The form factor and mean inverse square radius of a muon around an exponentially smeared nucleus, for l = 2

One particle moves in the 3D continuum with H = −½∇² + V, where V = −1/r + (1/r + 3/4) exp(−3r/2). Its lowest state with angular momentum l = 2 is ψ, with energy E₀. Enclose the form factor F = ⟨sin(qr)/(qr)⟩ at q = 1/8 and the mean inverse square radius ⟨1/r²⟩, using trial functions that are r² exp(−κr) times a polynomial of n terms. Bounds are rounded outwards. Widths are taken from the printed bounds; other table entries, intermediate steps and diagnostics use unrounded values.

The bound τ is rounded up, except where it multiplies another number. The table's energies E and the margin after “within” are rounded up too.

The exponential terms are positive, so V ≥ −1/r, and the second l = 2 level is at least that Coulomb problem's, β = −1/32.

Take the radial trial function φ = g = r² exp(−r/3). Averages over the density g²r² are [rᵏ exp(−μr)] = (8/98415)(k + 6)!/(2/3 + μ)^(k + 7). Hφ = hg, with h = −1/18 + (1/r + 3/4) exp(−3r/2). So E = [h] ≈ −1/18 + 9.428820×10⁻⁵ + 0.0001958293 ≈ −0.055265, and [h²] ≈ 1/324 − 1.047647×10⁻⁵ − 2.175881×10⁻⁵ + 64/21741885 + 32/5314683 + 72/19487171 ≈ 0.00306684, which before rounding leaves the variance σ² ≈ 1.2575×10⁻⁵. By Temple and Eckart, φ's angle to ψ has tan θ ≤ τ = σ/(β − E) = 0.0035462/0.024015 ≈ 0.1477.

Expanding ⟨ψ|A|φ⟩ about either state shows that their means differ by at most τ(Δ + Δ_ψ), where Δ and Δ_ψ are the standard deviations of A in φ and ψ. For A = sin(r/8)/(r/8), φ has ⟨A⟩ ≈ 0.7185 and ⟨A²⟩ ≈ 0.54955, so Δ = 0.1824. The gap limits ψ's spread: Aψ's excited part has the energy ½⟨A′²⟩, so Δ_ψ² ≤ ⟨A′²⟩/(2(β − E)) ≤ 0.2852², as |A′| ≤ 1/16. So ⟨A⟩ ≤ 0.7185 + 0.1477×(0.1824 + 0.2852) ≈ 0.7876, and likewise ⟨A⟩ ≥ 0.649.

For A = 1/r², Hardy's inequality for l = 2 gives A ≤ 8T/25. For l = 2, the kinetic energy T obeys T/2 − 1/r ≥ −1/9, so T ≤ 2(H + 1/9). The error δ = φ − ψ cos θ has ‖δ‖² ≤ τ²/(1 + τ²) = 0.02134 and, by Temple, ⟨δ|H − E₀|δ⟩ = E − E₀ ≤ σ²/(β − E) = 0.000524. So ⟨δ|T|δ⟩ ≤ 2(0.000524 + 0.0213×0.05585) < 0.00344. In φ, ⟨A⟩ = 2/135 ≈ 0.01481, and since √⟨A⟩ is a norm, cos θ √⟨A⟩ in ψ is within 0.0332 of 0.1217. That gives [0.0078, 0.0246].

Each row takes the round κ with the least τ, in a range set by a numerical estimate of ⟨r⟩, with round coefficients up to n = 2 and Ritz vectors beyond, all evaluated in exact rationals. The times leave out the search:
n | κ | ms | E | σ | τ | F in φ | in ψ | ⟨1/r²⟩ in φ | in ψ
1 | 1/3 | 0.4 | −0.0552654 | 0.00355 | 0.148 | 0.7185 | [0.649, 0.788] | 0.01481 | [0.0078, 0.0246]
2 | 3/8 | 1 | −0.0552530 | 0.00236 | 0.0985 | 0.7119 | [0.666, 0.758] | 0.01392 | [0.0091, 0.0199]
3 | no smaller τ found | – | – | – | – | – | – | – | –
4 | 2/5 | 4 | −0.0552846 | 0.00169 | 0.0704 | 0.7144 | [0.681, 0.748] | 0.01438 | [0.0108, 0.0186]
6 | 1/2 | 5 | −0.0552864 | 0.000154 | 0.00642 | 0.7146 | [0.7115, 0.7176] | 0.01439 | [0.01404, 0.01474]
8 | 1/2 | 7 | −0.0552866 | 5.82×10⁻⁵ | 0.00243 | 0.7145 | [0.7133, 0.7157] | 0.01439 | [0.01425, 0.01452]
12 | 3/5 | 21 | −0.0552866 | 3.70×10⁻⁵ | 0.00154 | 0.7145 | [0.7137, 0.7153] | 0.01439 | [0.01430, 0.01447]

The last intervals are 0.22% and 1.2% of their middles wide. Finite differences (uncertified) give F = 0.7145 and ⟨1/r²⟩ = 0.01439, and the rest of the spectrum from −0.0311, so β keeps 99% of the gap. The worked φ's true tan θ is 0.013, against 0.15. For F, the true Δ_ψ is 0.183, against the last row's bound of 0.286.